The saturation field of a spin-(1, ½) Heisenberg strip with two sites, one triangle and one square per cell

Each cell n ∈ ℤ has spins aₙ and bₙ of lengths 1 and ½ (ħ = 1), and

H = H₀ − h Sᶻ_total, with H₀ = Σₙ [aₙ·bₙ + aₙ·aₙ₊₁ + aₙ·bₙ₊₁ + bₙ·aₙ₊₂].

Bracket h_sat, the least h at which the polarized state is a ground state.

Upper bounds are rounded up.

The polarized state has ⟨H₀⟩ = 3 × 1/2 + 1 = 2.5 per cell. A magnon (one spin lowered by a step) of momentum k costs an eigenvalue of h + T, where the Hermitian matrix T has

T_aa = −3.5 + 2 cos k, T_bb = −3, T_ab = 0.5√2 (1 + e^(ik) + e^(−2ik)).

With u = cos k, det(h + T) = h² + 2uh − 6.5h − 4u³ − 2u² − 4u + 10. This is h(h − 4.5) at k = 0 and h² − 8.5h + 16 at k = π. Over all k, the largest root in h occurs at k ≈ 0.920π. Below it a magnon lowers the energy, so h_sat ≥ h₁ ≈ 5.689535.

For each spin let ν = s − Sᶻ and β = S⁺/√(2s). Then, summing the quadratic form over sites, H = const + β†(h + T)β + V, with

V = Σₙ [ν(aₙ)ν(bₙ) + ν(aₙ)ν(aₙ₊₁) + ν(aₙ)ν(bₙ₊₁) + ν(bₙ)ν(aₙ₊₂) + (h − 3.5) ν(aₙ)(ν(aₙ) − 1)/2].

Every part is nonnegative at h₁, so h_sat = h₁ exactly.

For comparison, H is the sum of the translates of

K = (1/2) (a₂·b₂ + a₃·b₃) + a₂·a₃ + a₂·b₃ + b₁·a₃ − h[(1/2) (aᶻ₂ + aᶻ₃) + (1/3) (bᶻ₁ + bᶻ₂ + bᶻ₃)],

whose polarized state lies below all its states with 1, 2, 3 and 4 magnons beyond h ≈ 6.2754, 5.436, 4.488 and 3.560 respectively (no larger number needs more than the highest of these), so h_sat ≤ 6.276. Adding to K the best terms that cancel between translates gives 5.68954.

With coupling g on bₙ·aₙ₊₂, the cluster b₁…a₄ confirms each h₁ as h_sat to 0.00001:

g | h₁ | reached at
−1 | (11 + √57)/4 ≈ 4.6375 | k = π
0.25 | (59 + √537)/16 ≈ 5.1358 | k = π
0.5 | (31 + √129)/8 ≈ 5.2947 | k = π
1.5 | 6.2228 | k ≈ 0.850π
2 | 6.8374 | k ≈ 0.826π
3 | 8.1782 | k ≈ 0.806π